Testing a 2-RDM bound against second-order perturbation theory: 6 electrons in 5 orbitals of vinyl fluoride with its C2–H6 bond stretched to 2.25 Å

Vinyl fluoride (C₂H₃F, SMILES C=CF, with its heavy atoms numbered from the left), with its C2–H6 bond stretched from 1.08 to 2.25 Å. Bond lengths in Å: C1–C2 1.31; C2–F 1.34. We keep 6 electrons in 5 localized RHF/def2-SVP orbitals, and freeze the other 18. Filled in the mean field: 1 = σ(C2–F), 2 = p(F), 3 = π(C1–C2). Empty: 4 = π*(C1–C2), 5 = σ*(C2–F).

H = Σ h_pq E_pq + ½ Σ (pq|rs)(E_pq E_rs − δ_qr E_ps), where E_pq = a_p†a_q + b_p†b_q, and a and b annihilate up and down electrons. Our bounds are for this finite model, defined by these rounded integrals, with h_pq = h_qp, (pq|rs) = (qp|rs) = (rs|pq) and all others zero. All energies are in millihartree.
h11 = −4250, h22 = −3544, h33 = −2148, h44 = −1955, h55 = −2658, h15 = 375, h23 = −126, h24 = −183, h34 = 334
(11|11) = 933, (11|22) = 746, (11|33) = 352, (11|44) = 394, (11|55) = 721, (22|22) = 883, (22|33) = 278, (22|44) = 314, (22|55) = 578, (33|33) = 468, (33|44) = 471, (33|55) = 402, (44|44) = 500, (44|55) = 440, (55|55) = 669
(12|12) = 71, (13|13) = 8, (14|14) = 11, (15|15) = 176, (23|23) = 4, (24|24) = 25, (25|25) = 26, (34|34) = 138, (35|35) = 16, (45|45) = 24
(11|15) = −135, (11|23) = 23, (11|24) = 56, (11|34) = −106, (22|15) = −191, (22|23) = 7, (22|24) = 105, (22|34) = −64, (33|15) = 60, (33|23) = −1, (33|24) = −28, (33|34) = −3, (44|15) = 61, (44|23) = 1, (44|24) = −26, (44|34) = −13, (55|15) = −22, (55|23) = 19, (55|24) = 25, (55|34) = −115
(12|13) = 10, (12|14) = −2, (12|25) = −32, (12|35) = 11, (12|45) = −20, (13|14) = −8, (13|25) = 2, (13|35) = 10, (13|45) = −12, (14|25) = −8, (14|35) = −11, (14|45) = 13, (15|23) = 7, (15|24) = −49, (15|34) = −28, (23|24) = −1, (23|34) = −20, (24|34) = −6, (25|35) = 3, (35|45) = −18

To see why a bound on the energy E of the lowest singlet is loose, we weaken the correlation. Let F = Σ ε_p n_p, where ε is the diagonal of the Fock matrix, and replace H by F + λ(H − F). Does the bound get the energy right to second order in λ, and which conditions make it do so? The variational 2-RDM (two-electron reduced density matrix) lower bound, or bootstrap, is a semidefinite program. Its unknowns are the one- and two-body moments (expectation values), and it minimizes ⟨H⟩ under conditions that the true state meets. The moments that it finds, the minimizer, need not be those of any state. They can be taken real, and averaged over spin rotations and the changes of orbitals' signs that leave H unchanged. We start with the sum rules ⟨N⟩ = 6, ⟨E_pq N⟩ = 6⟨E_pq⟩ and ⟨S²⟩ = 0, and with ⟨O†O⟩ ≥ 0 for every O that removes two electrons (the P condition), adds two (Q) or moves one (G). At each step we try further conditions, shortlist them by their results, and from that list keep the cheapest that gains at least half as much as the best, as λ → 0 when we aim at weak coupling and otherwise at λ = 1. But if we aim at weak coupling and some get the second order right, we keep the cheapest of those.

For orbital 1, say, α1 = a1†a1, β1 = b1†b1, α1′ = 1 − α1, n1 = E11, m1 = 2 − n1, S1 is its spin, and z1, s1 and d1 project on zero, single and double occupation. A configuration lists the number of electrons in each orbital. The upper bound comes from a trial state, here the lowest singlet eigenvector, at −12307.408. Its main configurations, with their weights rounded down, are 22200 95.3%, 22020 3.7%, 02202 0.44%, 11211 0.16%, 21120 0.12%, 12111 0.06%. Numbers are computed in floating point unless they are called proved. Proved bounds are rounded outwards. Unproved energies and gains can be off by 1 in their last digit, as we round them so that they add up. Working uses the printed numbers, an expectation value given without working uses the unrounded moments, and a 0 may be a small number rounded.

The ε_p = h_pp + Σ_i [2(pp|ii) − (pi|pi)], summed over filled i, are −1200, −688, −432, 229 and 526. The mean-field determinant has ⟨H⟩ = −12262.
Second-order perturbation theory lowers the energy by λ² times the sum over excitations of a squared matrix element divided by the rise in F. That is 138²/1322 ≈ 14.41 for 33→44, 176²/3452 ≈ 8.97 for 11→55, 4(8² − (−8)·(−49) + 49²)/2643 ≈ 3.14 for 12→45, 4(11² − (−11)·(−28) + 28²)/2387 ≈ 1.00 for 13→45, 25²/1834 ≈ 0.34 for 22→44, 26²/2428 ≈ 0.28 for 22→55, 16²/1916 ≈ 0.13 for 33→55 and 0.10 for the rest, which add up to 28.37.

At λ = 1, ½ and ¼, the lowest singlet's energy less the determinant's, divided by λ², is −45.408, −34.564 and −31.087. The gaps that P, Q and G leave, divided by λ², are 0.905, 0.562 and 0.480. Their limit as λ → 0 comes from another semidefinite program, for the first- and second-order changes in the moments, and is 0.453. It isn't zero, so P, Q and G get even the second-order energy wrong.

Step 1. We aim at weak coupling, and look at λ = ¼, with the lowest eigenvector there as the trial state. We show a few of the moments, rounded, in units of 10⁻⁶. We mostly pick ones that differ a lot from the trial state's, or that a test below depends on.
moment | meaning | trial state | minimizer
z3 | π(C1–C2) empty | 883 | 893
m1n5 | holes in σ(C2–F) times electrons in σ*(C2–F) | 846 | 887
m3n5 | holes in π(C1–C2) times electrons in σ*(C2–F) | 47 | 141
n4n5 | electrons in π*(C1–C2) times electrons in σ*(C2–F) | 108 | 218
S3·S5 | spin correlation of π(C1–C2) and σ*(C2–F) | 7 | 8
E21² | a pair from σ(C2–F) to p(F) | 82 | 128
E51² | a pair from σ(C2–F) to σ*(C2–F) | −27171 | −27696
Against the trial state, the minimizer changes the terms of H that move no electrons by +0.030. Among the others, it saves most on moving a pair from σ(C2–F) to σ*(C2–F) (−0.023), then two electrons from σ(C2–F) and π(C1–C2) to π*(C1–C2) and σ*(C2–F) (−0.020), then a pair from p(F) to σ*(C2–F) (−0.015).

To leading order, a double excitation's probability is the square of its amplitude, the moment that moves two electrons from given filled to given empty spin orbitals. So the sum of those squares, divided by half the number of excited electrons, should be at most 1 to that order. It is 0.999 in the trial state and 1.018 in the minimizer, which gets more amplitude than it pays for in excited electrons.

To find the numbered tests, we scan thousands of simple inequalities at the minimizer, and pick a few that it breaks, favouring short ones with a large estimated gain.

Erdahl's T1 condition is ⟨O†O + OO†⟩ ≥ 0 for any sum O of products of three annihilators. The three-body terms cancel.
(1) This tests the amplitude for moving a pair from σ(C2–F) to p(F) with the T1 operators u = a1b1a5, v = a2b2a5 and w = a3b3a5, writing (u,v) for ⟨u†v + vu†⟩.
(u,u) = ⟨α1β1α5 + α1′β1′α5′⟩ = ⟨½ n5 + z1 − ½ m1n5⟩ = ½(518) + 197 − ½(887) = 12.5
(v,v) = ⟨α2β2α5 + α2′β2′α5′⟩ = ⟨½ n5 + z2 − ½ m2n5⟩ = ½(518) + 31 − ½(136) = 222
(w,w) = ⟨α3β3α5 + α3′β3′α5′⟩ = ⟨½ n5 + z3 − ½ m3n5⟩ = ½(518) + 893 − ½(141) = 1081.5
(u,v) = ⟨a2†b2†b1a1⟩ = ⟨½ E21²⟩ = ½(128) = 64
(u,w) = ⟨a3†b3†b1a1⟩ = ⟨½ E31²⟩ = ½(198) = 99
(v,w) = ⟨a3†b3†b2a2⟩ = ⟨½ E32²⟩ = ½(250) = 125
For O = 16u − 4v − w, (O,O) = 256(12.5) + 16(222) + 1081.5 − 128(64) − 32(99) + 8(125) = −2526.5, which is impossible. The trial state gives 1731. Mixing in 2526.5/4257.5 ≈ 59% of the trial state would repair it, so alone it can close at most that much of the gap.

(2) The spin of σ*(C2–F) can couple to π(C1–C2) only while that holds one electron, and S3·S5 is −¾ in a singlet and ¼ in a triplet. So S3·S5 ≤ ¼ s3.
⟨¼ s3 − S3·S5⟩ = ¼(23) − 8 = −2.25, which is impossible. The trial state gives 1.4. So alone it can close at most 2.25/3.65 ≈ 62% of the gap.

T2 is like T1, but for products of a creator followed by two annihilators. T2′ extends T2 by letting each of its two squares add its own single annihilators, on any of the same orbitals, to O. Three sets in braces give the orbitals for each of O's three factors. Doublet or quartet limits O to that spin. We can ask that a few orbitals have a positive reduced density matrix, with only the electron numbers and spins that the other orbitals can complete. Its higher moments are new unknowns, shared with any other condition on those orbitals.
A condition's cost is its number of Lagrange multipliers: one for an equation or inequality, and r(r + 1)/2 for each spin block with r rows, which makes 1000 for P, Q and G.
Several candidates are chosen in advance, with each factor on all the filled or all the empty orbitals. They include two blocks of T2′ that we already expect, together, to get the second order right. To search for good orbitals for another condition, we estimate the gains of many choices at the λ that we look at, solve with up to three of the most promising, and list the best at that λ. Other candidates may just take the orbitals of a numbered test. In all we solve with 16 conditions, and list 13.
condition | cost | gap/λ² at 1 | at ½ | at ¼ | as λ → 0
(1) alone | 1 | 0.833 | 0.513 | 0.452 | 0.432
(2) alone | 1 | 0.905 | 0.560 | 0.479 | 0.453
quartet T1 | 55 | 0.905 | 0.562 | 0.480 | 0.453
T2′ on {4,5}†{5}{1,3} | 146 | 0.769 | 0.473 | 0.419 | 0.406
T2 on {1,3}†{1,3}{4,5} | 172 | 0.819 | 0.393 | 0.293 | 0.258
T1 on {3,4}{1,3,5}{1,4,5} | 181 | 0.647 | 0.390 | 0.352 | 0.364
density matrices of {1,2,5} and {2,3,4} | 182 | 0.679 | 0.443 | 0.388 | 0.350
T1 on {1,2,3}{1,2,3}{4,5} | 192 | 0.629 | 0.342 | 0.280 | 0.272
T2 on {4,5}†{1,2,3}{1,2,3} | 192 | 0.905 | 0.562 | 0.480 | 0.453
T2′ on {1,2,3}†{4,5}{4,5} | 259 | 0.632 | 0.267 | 0.149 | 0.101
T2′ on {4,5}†{1,2,3}{1,2,3} | 427 | 0.724 | 0.272 | 0.159 | 0.101
T2′ on {1,2,3}†{4,5}{4,5} plus T2′ on {4,5}†{1,2,3}{1,2,3} | 686 | 0.616 | 0.227 | 0.105 | 0.000
T2 on {1,2,3}†{1,2,3}{4,5} | 837 | 0.538 | 0.220 | 0.150 | 0.123
The cheapest that gets the second order right, to these digits, is T2′ on {1,2,3}†{4,5}{4,5} plus T2′ on {4,5}†{1,2,3}{1,2,3}. We keep T2′ on {1,2,3}†{4,5}{4,5} plus T2′ on {4,5}†{1,2,3}{1,2,3}.

Step 2. We aim at full strength, and look at λ = 1. The unit is now 10⁻⁵.
moment | meaning | trial state | minimizer
m1n5 | holes in σ(C2–F) times electrons in σ*(C2–F) | 2116 | 2257
m3n5 | holes in π(C1–C2) times electrons in σ*(C2–F) | 171 | 371
n4n5 | electrons in π*(C1–C2) times electrons in σ*(C2–F) | 332 | 562
E21² | a pair from σ(C2–F) to p(F) | 183 | 227
E41E53 | electrons from σ(C2–F) to π*(C1–C2) and from π(C1–C2) to σ*(C2–F) | 1262 | 2366
Against the trial state, the minimizer changes the terms of H that move no electrons by +1.23. Among the others, it saves most on moving two electrons from σ(C2–F) and π(C1–C2) to π*(C1–C2) and σ*(C2–F) (−0.33), then a pair from σ(C2–F) to σ*(C2–F) (−0.32), then an electron from σ(C2–F) to σ*(C2–F) (−0.31).

(3) This tests the amplitude for moving a pair from σ(C2–F) to p(F) with the T1 operators u = a1b1a5 and v = a2b2a5.
(u,u) = ⟨α1β1α5 + α1′β1′α5′⟩ = ⟨½ n5 + z1 − ½ m1n5⟩ = ½(1289) + 484 − ½(2257) = 0
(v,v) = ⟨α2β2α5 + α2′β2′α5′⟩ = ⟨½ n5 + z2 − ½ m2n5⟩ = ½(1289) + 64 − ½(323) = 547
(u,v) = ⟨a2†b2†b1a1⟩ = ⟨½ E21²⟩ = ½(227) = 113.5
For O = 5u − v, (O,O) = 25(0) + 547 − 10(113.5) = −588, which is impossible. The trial state gives 213.

(4) An odd number of electrons in σ(C2–F), π*(C1–C2) and σ*(C2–F) leaves a net spin. With Y = m1 + n4 − n5 − 1 and T = S1 + S4 + S5, Y + 2Tz is odd, so its square is at least 1, and averaging over rotations gives 3Y² + 4T² ≥ 3.
⟨Y²⟩ = ⟨1 − m1 − n4 + 3 n5 + 2 z1 + 2 d4 + 2 d5 + 2 m1n4 − 2 m1n5 − 2 n4n5⟩ = 100000 − 1223 − 8147 + 3(1289) + 2(484) + 2(3953) + 2(550) + 2(409) − 2(2257) − 2(562) = 99651
⟨T²⟩ = ⟨¾ s1 + ¾ s4 + ¾ s5 + 2 S1·S4 + 2 S1·S5 + 2 S4·S5⟩ = ¾(256) + ¾(241) + ¾(188) + 2(13) + 2(−142) + 2(−44) ≈ 168
⟨3Y² + 4T² − 3⟩ = 3(99651) + 4(168) − 300000 = −375, which is impossible. The trial state gives 558.

Braces limit O to some orbitals.
We solve with 9 conditions, and list 7.
condition | cost | gap/λ² at 1 | at ½ | at ¼ | as λ → 0
T1 on {1,2,5} | 37 | 0.584 | 0.223 | 0.104 | 0.000
density matrix of {1,4,5} | 91 | 0.559 | 0.194 | 0.087 | 0.000
density matrix of {2,3,4} | 91 | 0.496 | 0.159 | 0.074 | 0.000
T1 on {1,2,3}{1,2,3}{4,5} | 192 | 0.531 | 0.201 | 0.095 | 0.000
density matrices of {1,2,5}, {1,4,5} and {2,3,4} | 273 | 0.450 | 0.136 | 0.059 | 0.000
T2′ on {3,4,5}†{1}{1,4,5} | 297 | 0.497 | 0.187 | 0.091 | 0.000
T2 on {4,5}†{1,2,3}{4,5} | 378 | 0.493 | 0.161 | 0.076 | 0.000
We keep the density matrix of {2,3,4}.

Step 3. We aim at full strength, and look at λ = 1. The unit is now 10⁻⁴.
moment | meaning | trial state | minimizer
d5 | σ*(C2–F) doubly occupied | 49 | 54
m3n5 | holes in π(C1–C2) times electrons in σ*(C2–F) | 17 | 36
n4n5 | electrons in π*(C1–C2) times electrons in σ*(C2–F) | 33 | 52
E51² | a pair from σ(C2–F) to σ*(C2–F) | −1355 | −1372
E31E54 | electrons from σ(C2–F) to π(C1–C2) and from π*(C1–C2) to σ*(C2–F) | 110 | 140
Against the trial state, the minimizer changes the terms of H that move no electrons by +1.12. Among the others, it saves most on moving an electron from σ(C2–F) to σ*(C2–F) (−0.33), then a pair from σ(C2–F) to σ*(C2–F) (−0.29), then two electrons from σ(C2–F) and π(C1–C2) to π*(C1–C2) and σ*(C2–F) (−0.26).

(5) This tests the amplitude for moving two electrons from σ(C2–F) and π*(C1–C2) to π(C1–C2) and σ*(C2–F) with the T2 operators u = b5†a1a5 and v = b4†a3a5.
(u,u) = ⟨α1α5β5′ + α1′α5′β5⟩ = ⟨½ n5 − d5 + ⅔ S1·S5⟩ = ½(127) − 54 + ⅔(−15) = −0.5, which is already impossible
(v,v) = ⟨α3β4′α5 + α3′β4α5′⟩ = ⟨½ n5 + ¼ m3n4 − ¼ m3n5 − ¼ n4n5 + ⅓ S3·S4 + ⅓ S3·S5 + ⅓ S4·S5⟩ = ½(127) + ¼(1544) − ¼(36) − ¼(52) + ⅓(−2) + ⅓(3) + ⅓(−4) = 426.5
(u,v) = ⟨−a3†b5†b4a1⟩ = ⟨−⅓ E31E54 − ⅙ E51E34⟩ = −⅓(140) − ⅙(−70) = −35
For O = 14u + v, (O,O) = 196(−0.5) + 426.5 + 28(−35) = −651.5, which is impossible. The trial state gives 179.

(6) W = 8 S1·S5 + 3 S4·S5 vanishes unless σ*(C2–F) has an unpaired electron. If only orbital 1 has one too, W ≥ −6, and if only 4 has, W ≥ −9/4. If both have, W is 11/4 in the quartet and −25/4 or ¾ in the doublets. So W ≥ −(25/4) s5.
⟨(25/4) s5 + 8 S1·S5 + 3 S4·S5⟩ = (25/4)(19) + 8(−15) + 3(−4) = −13.25, which is impossible. The trial state gives 14.1. So alone it can close at most 13.25/27.35 ≈ 48% of the gap.

We solve with 7 conditions, and list 6.
condition | cost | gap/λ² at 1 | at ½ | at ¼ | as λ → 0
(6) alone | 1 | 0.489 | 0.157 | 0.074 | 0.000
T1 on {1,2,3}{4,5}{4,5} | 84 | 0.429 | 0.141 | 0.068 | 0.000
(5) for every choice of orbitals | 120 | 0.441 | 0.151 | 0.073 | 0.000
density matrices of {1,3,5}, {1,4,5} and {2,3,5} | 273 | 0.424 | 0.128 | 0.051 | 0.000
T1 on {1,5}{1,2,3}{2,3,4,5} | 480 | 0.254 | 0.076 | 0.040 | 0.000
T2 on {1,3,5}†{1,5}{3,4,5} | 681 | 0.316 | 0.091 | 0.044 | 0.000
We keep T1 on {1,5}{1,2,3}{2,3,4,5}.

Step 4. We aim at full strength, and look at λ = 1.
moment | meaning | trial state | minimizer
n5 | electrons in σ*(C2–F) | 123 | 127
m3n5 | holes in π(C1–C2) times electrons in σ*(C2–F) | 17 | 26
n4n5 | electrons in π*(C1–C2) times electrons in σ*(C2–F) | 33 | 41
E51² | a pair from σ(C2–F) to σ*(C2–F) | −1355 | −1365
E41E53 | electrons from σ(C2–F) to π*(C1–C2) and from π(C1–C2) to σ*(C2–F) | 126 | 177
Against the trial state, the minimizer changes the terms of H that move no electrons by +0.521. Among the others, it saves most on moving two electrons from σ(C2–F) and π(C1–C2) to π*(C1–C2) and σ*(C2–F) (−0.198), then a pair from σ(C2–F) to σ*(C2–F) (−0.178), then a pair from p(F) to π*(C1–C2) (−0.140).

We solve with 6 conditions, and list 5.
condition | cost | gap/λ² at 1 | at ½ | at ¼ | as λ → 0
T1 on {1,2,3}{1,2,3}{4,5} | 192 | 0.254 | 0.076 | 0.040 | 0.000
T2 on {4,5}†{1,2,3}{4,5} | 378 | 0.254 | 0.069 | 0.031 | 0.000
T2 on {1,2,3}†{1,2,3}{4,5} | 837 | 0.219 | 0.061 | 0.026 | 0.000
all of T1 | 875 | 0.137 | 0.024 | 0.005 | 0.000
T2′ on {1,2,3,5}†{2,4,5}{2,4,5} | 1159 | 0.108 | 0.029 | 0.011 | 0.000
We keep all of T1.

At λ = 1 the gap is now 0.137, and the error in the second-order energy has gone from 0.453 to 0.000. Leaving out each addition in turn would lose 0.000, 0.004, 0.000 and 0.117 at λ = 1. For comparison, P, Q and G would leave 0.141 with all of T1 at a cost of 875, or 0.002 with all of T2′ at a cost of 10455.

For the conditions that we kept, the Lagrange multipliers write H as a constant plus terms with nonnegative expectation values (a sum-of-squares certificate, too long to print). Rounding them and the trial state, checking in exact arithmetic and rounding the result outwards proves −12307.545 ≤ E ≤ −12307.407.
Evaluating the certificate in the trial state shows where the remaining gap is, rounded so as to add up: 0.018 in Q, 0.053 in G, 0.003 in the density matrix of {2,3,4}, 0.005 in T1 on {1,5}{1,2,3}{2,3,4,5} and 0.058 in all of T1. The other conditions have under 0.001 each.